A Landau-level droplet of six bosons at L = 15 with contact repulsion: bounds from smaller clusters

Six bosons in the plane are restricted to one Landau level, with orbitals of angular momentum 0, 1, 2, … and total angular momentum L = 15, which leaves 110 states. A pair of relative angular momentum m (even) has the energy V_m = 1 at m = 0 and 0 beyond. Bound the least interaction energy E.

Bounds are rounded outwards (lower ones down, upper ones up), the certificate's constant down, and the first term of each S(x) up. Gaps come from the printed numbers.

The energy is Σ V_m n_m, where n_m ≥ 0 is the mean number of pairs with that m, so conditions on the n_m bound it from below. The m of the 15 pairs sum to 6/2 times the part of L that isn't in the centre of mass, so Σ m n_m ≤ 6·15/2 = 45, a mean m ≤ 3. That allows n₂ = 15, so it gives only E ≥ 0.

The guiding-centre structure factor at wave number √x is a mean square. Averaged over directions, that says S(x) = 3 exp(x/2) + Σ n_m L_m(x) ≥ 0, with Laguerre's L_m. With the first term rounded up, that optimum has S(1.5) ≈ 6.36 + 15·(−0.875) ≈ −6.8. Imposing it at 19 points up to x = 5 gives 0.99, at n₀ ≈ 0.999, n₂ ≈ 10.48, n₆ ≈ 2.08 and n₈ ≈ 1.45 (rounded afterwards). The rounded certificate is V_m ≥ 0.5218 − 0.0925 m + 0.415 L_m(1.2) + 0.0625 L_m(1.5) for m = 0, 2, …, 14, so E ≥ 15·0.5218 − 0.0925·45 − 0.415·5.47 − 0.0625·6.36 ≥ 0.99.

Clusters give another bound. Let e_k(M) be the least energy of k particles with angular momentum M. Any k of the six have the same energy per pair as the whole, and a mean internal M ≤ 15(k − 1)/5, so the lower convex hull of e_k over all M ≤ 15 bounds that energy. Only M near the mean are listed, but the hull also takes in the others, bounded by diagonalization or by the hull for k − 1.
k = 3, mean M ≤ 6: the bound on e₃(6) is already 0, so there is no gain.
k = 4, mean M ≤ 9: for M = 4 to 14, e₄ ≥ 2, 1.9999, 1.3818, 1.3749, 0.6635, 0.6635, 0.6635, 0.6635, 0, 0, 0. The hull rests on M = 8 and 12, so E ≥ (15/6)·[(3/4)·0.6635 + (1/4)·0] ≥ 1.24.
k = 5, mean M ≤ 12: for M = 7 to 15, e₅ ≥ 3.547, 2.3764, 2.2579, 1.8005, 1.8005, 1.2296, 1.2296, 1.2296, 0.6294. The hull rests on M = 12, so E ≥ (15/10)·1.2296 ≥ 1.84.

From above, the best single configuration, in the orbitals 0³ 5³ (exponents are occupations), has n₀, n₂, …, n₁₄ ≈ 4.30, 6.04, 3.16, 0.35, 0.41, 0.74, 0, 0 and, from all its unrounded n_m, E ≤ 4.31. Diagonalization gives 2.14, 7.85, 1.65, 2.21, 1.04, 0.09, 0.01, 2×10⁻⁷ and E ≤ 2.15.
bound | largest matrix | E ≥ | gap/2.15 | time
pairs | 1 | 0.00 | 100% | –
pairs and S(x) | 1 | 0.99 | 54% | 1 ms
k = 3 | 16 | 0.00 | 100% | 10 ms
k = 4 | 47 | 1.24 | 42% | 10 ms
k = 5 | 84 | 1.84 | 14% | 20 ms

For L = 12 to 17, the best of these methods, rerun at each L, put E in [2.87, 3.13], [2.52, 3.13], [2.18, 2.70], [1.84, 2.15], [1.60, 2.15], [1.36, 2.15]. So it falls strictly on reaching L = 15, where the lowest state can't be a centre-of-mass excitation.